Lehmann's bounds on two ¹Σg⁺ levels of BeH₂⁴⁺ (line, R = 0.8 bohr)

Two electrons move in the continuum around fixed nuclei: H(1), Be and H(2) lie on a line in that order, with spacing R, where R = 0.8. In atomic units Ĥ = h₁ + h₂ + 1/r₁₂, with h = −∇²/2 − 1/r_H(1) − 4/r_Be − 1/r_H(2). Energies omit the nuclear repulsion, 2·4/0.8 + 1/1.6 = 10.625. The point group is D∞h, of whose rotations about the z axis only multiples of 45° are used to sort the states. In the sector ¹Σg⁺ (totally symmetric), the levels are E₀ ≤ E₁ ≤ …, with each multiplet counted once. Enclose the lowest few together.

Energy bounds are rounded outwards (lower ones and ρ down, upper ones up), and certified gaps are rounded up. The height above E₀ and its percentage come from the printed bounds.

The states of h below −0.92 are counted by the eigenvalues above 1 of its Birman–Schwinger kernel. Expanding that in 1950 Sturmians, with a bound on the rest, shows that eigenvalue number 31 is at most 0.906, so there are only 30: 6×σg + 4×σu + 4×πu + 2×πg + 2×δg + δu + φu. Gaussian orbitals |i⟩ approximate those, and 3×σg + 2×πu + 2×σu + πg + δg more, marked °, allow for correlation. Bounds on their residuals prove h ≥ Σ eᵢ|i⟩⟨i| − 0.92(1 − P), where P projects on all 43. These are the main ones used below, with their radius about the centre of charge, their mean inverse distance from each kind of centre (which shows where they sit) and their e:

orbital | √⟨r²⟩ | ⟨1/r_H(1)⟩ | ⟨1/r_Be⟩ | e
1σg | 0.429 | 1.26 | 4.01 | −10.500
2σg | 1.30 | 1.00 | 1.32 | −3.710
3σg | 1.7 | 0.83 | 0.72 | −2.207
4σg | 2.7 | 0.48 | 0.60 | −1.741
5σg | 3.6 | 0.42 | 0.39 | −1.198
6σg | 4.7 | 0.29 | 0.35 | −1.012
7σg° | 2.3 | 1.48 | 0.90 | −0.262

Without repulsion a configuration has its bare energy, the sum of its e. A state with an electron outside P is only known to lie above −10.500 − 0.92 = −11.420, a ceiling on every bound from these orbitals. Bazley's projection restores part of the repulsion: by Cauchy–Schwarz, 1/r₁₂ is at least the operator that is (Q r₁₂ Q)⁻¹ on a set Q of configurations and 0 elsewhere, so that replacement lowers every level.

Alone in Q, a configuration is lifted by 1/⟨r₁₂⟩, which is less than its true ⟨1/r₁₂⟩, while the others stay at their bare energies. The lowest few are:

sector | configuration | bare | ⟨r₁₂⟩ | bare + 1/⟨r₁₂⟩ | ⟨1/r₁₂⟩
¹Σg⁺ | (1σg)² | −10.500 − 10.500 = −21.000 | 0.5430 | −19.16 | 2.51
¹Σg⁺ | 1σg 2σg | −10.500 − 3.710 = −14.210 | 1.251 | −13.41 | 1.19
¹Σg⁺ | 1σg 3σg | −10.500 − 2.207 = −12.707 | 1.659 | −12.10 | 0.728
¹Σg⁺ | 1σg 4σg | −10.500 − 1.741 = −12.241 | 2.584 | −11.85 | 0.557
¹Σg⁺ | 1σg 5σg | −10.500 − 1.198 = −11.698 | 3.361 | −11.40 | 0.389
¹Σg⁺ | 1σg 6σg | −10.500 − 1.012 = −11.512 | 4.431 | −11.29 | 0.326
¹Σg⁺ | 1σg 7σg° | −10.500 − 0.262 = −10.762 | 1.875 | −10.23 | 0.892

That projection supplies a ρ ≤ Eₙ. Take the lowest n Ritz functions ψ of K correlated Gaussians, with upper bounds λ and residuals r = (Ĥ − λ)ψ. If their matrix of (Ĥ − x)(Ĥ − ρ) has k negative eigenvalues, then at least k levels lie between x and ρ, so Eₙ₋ₖ > x. That is Lehmann's bound. Even with half its kinetic energy, h is certified to stay above −19.1. So with T the electrons' kinetic energy and any s > 0, Ĥ + c ≥ (T + s)/2 for c = 38.2 + s/2. Dividing the product by Ĥ + c gives a weighted bound, in which (ρ + c)μ takes the place of ‖r‖² when x is near λ, for a certified μ ≥ 2⟨r|(T + s)⁻¹|r⟩. For comparison, "one by one" estimates the gap from applying that to single functions from the top down, each taking as its ρ the better of the result for the level above and Bazley's bound on it.

¹Σg⁺ has 9·10/2 (σg⊗σg) + 6·7/2 (σu⊗σu) + 6·7/2 (πu⊗πu) + 3·4/2 (πg⊗πg) + 3·4/2 (δg⊗δg) + 1·2/2 (δu⊗δu) + 1·2/2 (φu⊗φu) = 101 configurations. With Q made from the lowest orbitals:

orbitals | size of Q | E₀ ≥ | E₁ ≥ | E₂ ≥
1 | 1 | −19.159 | −14.210 | −12.707
2 | 2 | −19.151 | −14.210 | −12.707
3 | 4 | −19.075 | −13.347 | −12.707
5 | 5 | −19.070 | −13.341 | −12.707
8 | 9 | −19.069 | −13.339 | −12.241
13 | 14 | −19.063 | −13.339 | −12.241
18 | 29 | −19.047 | −13.305 | −12.080
30 | 49 | −19.037 | −13.294 | −12.080
35 | 74 | −18.968 | −13.245 | −12.054
43 | 101 | −18.795 | −13.165 | −12.049

Take n = 2, ρ = −12.049, s = 10 and c = 43.2. In brackets is each Ritz value's gap to its weighted lower bound, with both rounded outwards:

K | λ₀ | λ₁ | seconds
8 | −18.557 (0.835) | −13.016 (4.880) | 0.5
16 | −18.625 (0.128) | −13.098 (1.111) | 1
32 | −18.635 (0.018) | −13.115 (0.143) | 2.3
64 | −18.6363 (0.0014) | −13.117 (0.016) | 5.8
128 | −18.636455 (0.000096) | −13.11725 (0.00097) | 18
256 | −18.636461 (0.000013) | −13.11726 (0.00013) | 77

At K = 256, the certified gaps compare with the estimates from the matrix's diagonal alone:

level | ‖r‖²/(ρ − λ) | unweighted gap | μ(ρ + c)/(ρ − λ) | weighted gap | one by one
E₀ | 1.25/6.587461 ≈ 0.19 | 0.20 | 2.67×10⁻⁶·31.151/6.587461 ≈ 1.3×10⁻⁵ | 0.000013 | 1.5×10⁻⁵
E₁ | 1.20/1.06826 ≈ 1.1 | 1.2 | 4.09×10⁻⁶·31.151/1.06826 ≈ 0.00012 | 0.00013 | 0.00012

level | leading configurations (uncertified) | best enclosure | height above E₀
E₀ | (1σg)² 98% | [−18.636474, −18.636461] | —
E₁ | 1σg 2σg 93% | [−13.11739, −13.11726] | [5.519071, 5.519214] (±0.0013%)